Bottom of the lowest band, from local energies, in an oblique lattice with plane group p2

A particle in the infinite continuum has H = −∇² + V, where

V = 2 C₁ + C₂
C₁ = cos x
C₂ = cos(2x − y)

The coordinates are the phases bᵢ·r of the cell's reciprocal basis, so ∇² = ∂x² + 0.5∂x∂y + 1.25∂y², with energies in units of ħ²b₁²/2m. Reciprocal vectors G = (h, j) have integer entries, and |G|² = h² + 0.5hj + 1.25j². Bound the least energy E₀, which is measured from V's mean.

Bounds are rounded outwards (lower ones down, upper ones up). Percentages come from the printed numbers.

Term by term, V ≥ v = −(2×1 + 1×1) = −3. To improve on E₀ ≥ −3, write H = (∇ + ∇S)†·(∇ + ∇S) + ε, with S real and periodic. Here ε = V + ∇²S − |∇S|² is the local energy of exp(−S). The first term is nonnegative and annihilates exp(−S), so min ε ≤ E₀ ≤ max ε (Barta).

Build S from C₁ and C₂. Each symmetrized wave C below has −∇²C = tC, so its coefficient in ∇Cᵢ·∇Cⱼ is that in CᵢCⱼ times (tᵢ + tⱼ − t)/2.

wave | t | size at most
C₁ | 1 | 1
C₂ | 4.25 | 1
C₃ = cos(x − y) | 1.75 | 1
C₄ = cos 2x | 4 | 1
C₅ = cos(3x − y) | 8.75 | 1
C₆ = cos(4x − 2y) | 17 | 1

C₁² = 1/2 + (1/2) C₄, so |∇C₁|² = 1/2 − (1/2) C₄
C₁C₂ = (1/2) C₃ + (1/2) C₅, so ∇C₁·∇C₂ = (7/8) C₃ − (7/8) C₅
C₂² = 1/2 + (1/2) C₆, so |∇C₂|² = 17/8 − (17/8) C₆

For S = s₁C₁ + s₂C₂, ε has mean −0.5 s₁² − 2.125 s₂², and its terms include C₁ times 2 − s₁ and C₂ times 1 − 4.25 s₂.

The coefficients 2 and 4/17 would make ∇²S cancel V. Tuned for a term-by-term estimate, S = 0.089 C₁ + 0.23 C₂ gives
ε = −0.116373 + 1.911 C₁ + 0.0225 C₂ − 0.0358225 C₃ + 0.0039605 C₄ + 0.0358225 C₅ + 0.1124125 C₆.
The waves add up to at most 2.122 in size, so E₀ ≥ −2.24.

Tuned for the true minimum, S = 0.71 C₁ + 0.17 C₂ gives
ε = −0.3134625 + 1.29 C₁ + 0.2775 C₂ − 0.211225 C₃ + 0.25205 C₄ + 0.211225 C₅ + 0.0614125 C₆.
At (π, π), ε ≈ −1.57, and subdivision proves −1.67 ≤ ε ≤ 1.6 everywhere.

Since min ε is concave in S, it can be maximized numerically, and then proved by subdivision. The listed waves join S in order of their terms' sizes in the last ε above. The shortfall is measured from the upper end of −1.230238 ≤ E₀ ≤ −1.230237, which Ritz's method and a Schur complement give in 429 fully symmetric functions (the ground state is positive, so it has that symmetry).

waves in S | rounded coefficients of C₁, C₂ | E₀ ≥ | relative shortfall | time
C₁ and C₂ | 0.70, 0.17 | −1.664 | 35% | 25 ms
+ C₃, C₄ | 1.1, 0.09 | −1.382 | 12% | 42 ms
+ C₅, C₆ | 1.1, 0.11 | −1.345 | 9.3% | 59 ms
+ 6 more from the previous row's ε | 1.3, 0.13 | −1.262 | 2.6% | 72 ms
+ 12 more from the previous row's ε | 1.4, 0.13 | −1.2373 | 0.57% | 0.2 s
+ 24 more from the previous row's ε | 1.4, 0.14 | −1.23093 | 0.056% | 1.6 s

Add one wave to C₁ and C₂ and optimize again. C₃ with a rounded coefficient of −0.22 gives E₀ ≥ −1.440 (removing 52% of the shortfall), C₄ with 0.074 gives −1.572 (21%), C₅ with 0.042 gives −1.507 (36%) and C₆ with 0.0099 gives −1.562 (24%).

Second-order perturbation theory gives −2²×(1/2)/1 − 1²×(1/2)/4.25 ≈ −2.118, which is provably too low, by about 72% of |E₀|.